Critical couplings of the well e^(−r) − e^(−3r)/2, from Birman–Schwinger traces

In the continuum in three dimensions, H = −∇² − g v(r) (ħ = 1, mass ½), with v(r) = e^(−r) − e^(−3r)/2. Bound states with ℓ = 0 appear at couplings g₁ < g₂ < …. Bound the first two from the sums Tₙ = Σⱼ gⱼ⁻ⁿ, then repeat for v multiplied by e^(−r) and for v multiplied by r.

Bounds are rounded outwards (lower ones down, upper ones up). Percentages come from the printed numbers.

At zero energy the reduced radial function obeys f″ = −g v f. Starting from f(∞) = 1, it is regular when the Jost function D(g) = f(0) vanishes. In f = Σ(−g)ⁿfₙ, with f₀ = 1, each fₙ₊₁ is v fₙ integrated twice from infinity. With D = Σ(−g)ⁿdₙ:

v f₀ = e^(−r) − e^(−3r)/2
f₁ = e^(−r) − e^(−3r)/18
d₁ = 1 − 1/18 = 17/18 ≈ 0.9444444
v f₁ = e^(−2r) − 5e^(−4r)/9 + e^(−6r)/36
f₂ = e^(−2r)/4 − 5e^(−4r)/144 + e^(−6r)/1296
d₂ = 1/4 − 5/144 + 1/1296 = 35/162 ≈ 0.2160494
v f₂ = e^(−3r)/4 − 23e^(−5r)/144 + 47e^(−7r)/2592 − e^(−9r)/2592
f₃ = e^(−3r)/36 − 23e^(−5r)/3600 + 47e^(−7r)/127008 − e^(−9r)/209952
d₃ = 1/36 − 23/3600 + 47/127008 − 1/209952 = 699373/32148900 ≈ 0.02175418
d₄ ≈ 0.001226653, d₅ ≈ 0.00004415811

Decimals are shown rounded, and later steps use unrounded values. D is the determinant Π(1 − g/gⱼ) of a positive kernel, so T₁ = d₁, T₂ = d₁T₁ − 2d₂, and so on by Newton's identities:

T₂ = 289/324 − 35/81 = 149/324 ≈ 0.4598765
T₃ = 2533/5832 − 595/2916 + 699373/10716300 = 6334271/21432600 ≈ 0.2955438
T₄ ≈ 0.27912465 − 0.09935604 + 0.02054562 − 0.00490661 ≈ 0.1954076
T₅ ≈ 0.1297661

Positivity means Tₙ^(−1/n) < g₁ < Tₙ₋₁/Tₙ. By Bonferroni's inequalities, the first zero of D cut off at order n is a lower bound for odd n and an upper one for even n. A validated node count gives 1.5044746 < g₁ < 1.5044747, and brackets give each printed bound's relative error, from the middle of that interval.

n | Tₙ^(−1/n) | Tₙ₋₁/Tₙ | zero at order n
1 | 1.05 (30%) | none | 1.05 (30%)
2 | 1.474 (2.0%) | 2.06 (37%) | 1.80 (20%)
3 | 1.5012 (0.22%) | 1.557 (3.5%) | 1.491 (0.90%)
4 | 1.50405 (0.028%) | 1.5125 (0.53%) | 1.50525 (0.052%)
5 | 1.504415 (0.0040%) | 1.5059 (0.095%) | 1.504445 (0.0020%)

Four traces also define a 2×2 Ritz problem, (T₁ − gT₂)(T₃ − gT₄) = (T₂ − gT₃)², or g² − 19.32174g + 26.86969 = 0. Its roots G₁ ≈ 1.508403 and G₂ ≈ 17.813 give g₁ ≤ 1.5085, 2.0 times closer than T₃/T₄, and g₂ ≤ 17.82. Taking G₂⁻⁴ ≈ 9.93×10⁻⁶ out of T₄ raises that trace's bound from 1.504058 to g₁ ≥ 1.504077, which removes 4.6% of its error. Taking G₁⁻² ≈ 0.43951 out of T₂ gives g₂ ≥ 7.00, which is 16% below the node count's g₂ ≈ 8.3042.

For v multiplied by e^(−r):
v f₀ = e^(−2r) − e^(−4r)/2
f₁ = e^(−2r)/4 − e^(−4r)/32
d₁ = 1/4 − 1/32 = 7/32 = 0.21875
v f₁ = e^(−4r)/4 − 5e^(−6r)/32 + e^(−8r)/64
f₂ = e^(−4r)/64 − 5e^(−6r)/1152 + e^(−8r)/4096
d₂ = 1/64 − 5/1152 + 1/4096 = 425/36864 ≈ 0.01152886
v f₂ = e^(−6r)/64 − 7e^(−8r)/576 + 89e^(−10r)/36864 − e^(−12r)/8192
f₃ = e^(−6r)/2304 − 7e^(−8r)/36864 + 89e^(−10r)/3686400 − e^(−12r)/1179648
d₃ = 1/2304 − 7/36864 + 89/3686400 − 1/1179648 = 2629/9830400 ≈ 0.0002674357
d₄ ≈ 3.475404×10⁻⁶
T₂ = 49/1024 − 425/18432 = 457/18432 ≈ 0.02479384
T₃ = 3199/589824 − 2975/1179648 + 2629/3276800 = 9103/2457600 ≈ 0.003704020
T₄ ≈ 0.0008102544 − 0.0002858447 + 0.00005850156 − 0.00001390162 ≈ 0.0005690096
Then g² − 84.07222g + 503.7022 = 0, so 6.4747 ≤ g₁ ≤ 6.493 and, from T₂, 30.5 ≤ g₂ ≤ 77.6.

For v multiplied by r:
v f₀ = r e^(−r) − r e^(−3r)/2
f₁ = (2 + r)e^(−r) − (1/27 + r/18)e^(−3r)
d₁ = 2 − 1/27 = 53/27 ≈ 1.962963
v f₁ = (2r + r²)e^(−2r) − (28r/27 + 5r²/9)e^(−4r) + (r/54 + r²/36)e^(−6r)
f₂ = (7/8 + r + r²/4)e^(−2r) − (157/3456 + 43r/432 + 5r²/144)e^(−4r) + (7/23328 + r/972 + r²/1296)e^(−6r)
d₂ = 7/8 − 157/3456 + 7/23328 = 77437/93312 ≈ 0.8298718
d₃ ≈ 0.1491572, d₄ ≈ 0.01476475
T₂ = 2809/729 − 77437/46656 = 11371/5184 ≈ 2.193480
T₃ = 602663/139968 − 4104161/2519424 + 1598713386380231/3572771554800000 ≈ 3.124184
T₄ ≈ 6.132657 − 1.820307 + 0.2927900 − 0.05905901 ≈ 4.546081
Then g² − 9.805052g + 6.255785 = 0, so 0.684847 ≤ g₁ ≤ 0.6861 and, from T₂, 3.81 ≤ g₂ ≤ 9.12.

In these two cases node counts give g₁ ≈ 6.4764 and 0.684942, and g₂ ≈ 36.192 and 4.4430, so g₂/g₁ goes from 5.52 to 5.59 and 6.49. Bargmann's 1/T₁ now falls short of g₁ by 29% and 26%, and T₂^(−1/2) by 1.9% and 1.4%.